Three different atoms in a one-dimensional trap

Atoms A, B and C of masses 1, 2 and 1 move on a continuous line, each in a harmonic trap with ħ = ω = 1. Pairs repel by gδ(x − x′), with g(AB) = 10, g(AC) = 0.5 and g(BC) = 2. E is the third level of even parity of the internal motion, without the centre of mass's ½.

Bounds are rounded outwards (lower ones down, upper ones up). Gaps come from the printed numbers.

In mass-scaled coordinates this is a plane oscillator, where a pair of reduced mass μ makes a δ line of strength γ = g√μ: 10√(2/3) = 8.1650 for AB, 0.5√(1/2) = 0.35355 for AC and 2√(2/3) = 1.6330 for BC. Each ordering fills a wedge of angle φ, with cos²φ = (2/3) × (1/2)/1² = 1/3 (54.736°) for BAC, cos²φ = (2/3) × (2/3)/2² = 1/9 (70.529°) for ABC and cos²φ = (1/2) × (2/3)/1² = 1/3 (54.736°) for ACB. Free levels are 1, 3, 3, 3, 5, 5, 5, 5, …, and hard cores on all three pairs give 1 + 180°/54.736° in ACB, so 3 ≤ E ≤ 4.289.

In the free states with (2, 0), (1, 1) and (0, 2) quanta along and across AB, √π V = 8.1650 × [[1, 0, 0], [0, 0, 0], [0, 0, 1/2]] + 0.35355 × [[1/3, 0, 1/3], [0, 2/3, 1/3], [1/3, 1/3, 1/2]] + 1.6330 × [[11/27, 4/27, 4/27], [4/27, 8/27, −10/27], [4/27, −10/27, 43/54]] ≈ [[8.948, 0.242, 0.360], [0.242, 0.720, −0.487], [0.360, −0.487, 5.560]], with eigenvalues 0.662, 5.576 and 8.990, so first order estimates 3 + 5.576/√π = 6.146, beyond even the hard-core value.

Weinstein weakens each line by letting it act on only n Hermite modes. With G their free resolvent, each negative eigenvalue of 1/γ + G(ε) is a level lifted above ε. Take ε = 3.31 and the mode exp(−x²/2), which leaves 2.81 for the motion across. On one line G = Γ(−1.155)/2Γ(−0.655) = −0.7908. Between lines √π G = Σⱼ C(2j, j) 4⁻ʲ cos²ʲφ/(2j + 1 − ε):
AB and AC: −1/2.31 − (1/6)/0.31 + (1/24)/1.69 + (5/432)/3.69 + (35/10368)/5.69 + …, so the whole series gives G = −0.5315
AB and BC: −1/2.31 − (1/18)/0.31 + (1/216)/1.69 + (5/11664)/3.69 + 4.17×10⁻⁵/5.69 + …, so G = −0.3437
AC and BC: −1/2.31 − (1/6)/0.31 + (1/24)/1.69 + (5/432)/3.69 + (35/10368)/5.69 + …, so G = −0.5315.
On AB, AC and BC, 1/γ + G = [[0.1225 − 0.7908, −0.5315, −0.3437], [−0.5315, 2.8284 − 0.7908, −0.5315], [−0.3437, −0.5315, 0.6124 − 0.7908]], with eigenvalues −1.02, −0.021 and 2.23. Of four free levels under 3.31, two can stay, so E ≥ 3.31. At 3.36, [[−0.532, −0.484, −0.324], [−0.484, 2.174, −0.484], [−0.324, −0.484, −0.042]] lifts one of four, too few.

Rayleigh–Ritz with polynomials in each wedge's polar coordinates gives upper bounds. Gaps are relative to the shift from 3, about 0.998.
n | trial functions | lower | upper | gap | time
1 | hard cores | 3.31 | 4.29 | 98% | 0.10 s
2 | 19 | 3.99 | 4.10 | 11% | 0.13 s
4 | 61 | 3.998205 | 3.998254 | 0.0049% | 0.15 s
8 | 127 | 3.9982337 | 3.9982363 | 0.00026% | 0.22 s
16 | 271 | 3.99823560 | 3.99823616 | 5.6×10⁻⁵% | 0.38 s
So 3.99823560 ≤ E ≤ 3.99823616. Eight modes give 3.438 without AB (whose trial ⟨V⟩ is 0.109), 3.995 without AC (whose trial ⟨V⟩ is 0.002) and 3.842 without BC (whose trial ⟨V⟩ is 0.102).

The same methods enclose the other low levels of this symmetry.
level | free | bounds (lower at n = 8) | all cores hard
lowest | 1 | [2.4924, 2.4937] | 1 + 180°/70.529° ≈ 3.552 in ABC
second | 3 | [3.258818, 3.258849] | 1 + 180°/54.736° ≈ 4.289 in BAC
fourth | 3 | [4.3879, 4.3917] | 3 + 180°/70.529° ≈ 5.552 in ABC
fifth | 5 | [5.225927, 5.225996] | 1 + 360°/70.529° ≈ 6.104 in ABC
sixth | 5 | [5.457032, 5.457051] | 3 + 180°/54.736° ≈ 6.289 in BAC

Scaling all couplings:
g(AB), g(AC), g(BC) | lower at n = 16 | upper
1, 0.05, 0.2 | 3.288130 | 3.288142
5, 0.25, 1 | 3.8227164 | 3.8227203
20, 1, 4 | 4.1209682 | 4.1209695
100, 5, 20 | 4.2509644 | 4.2509648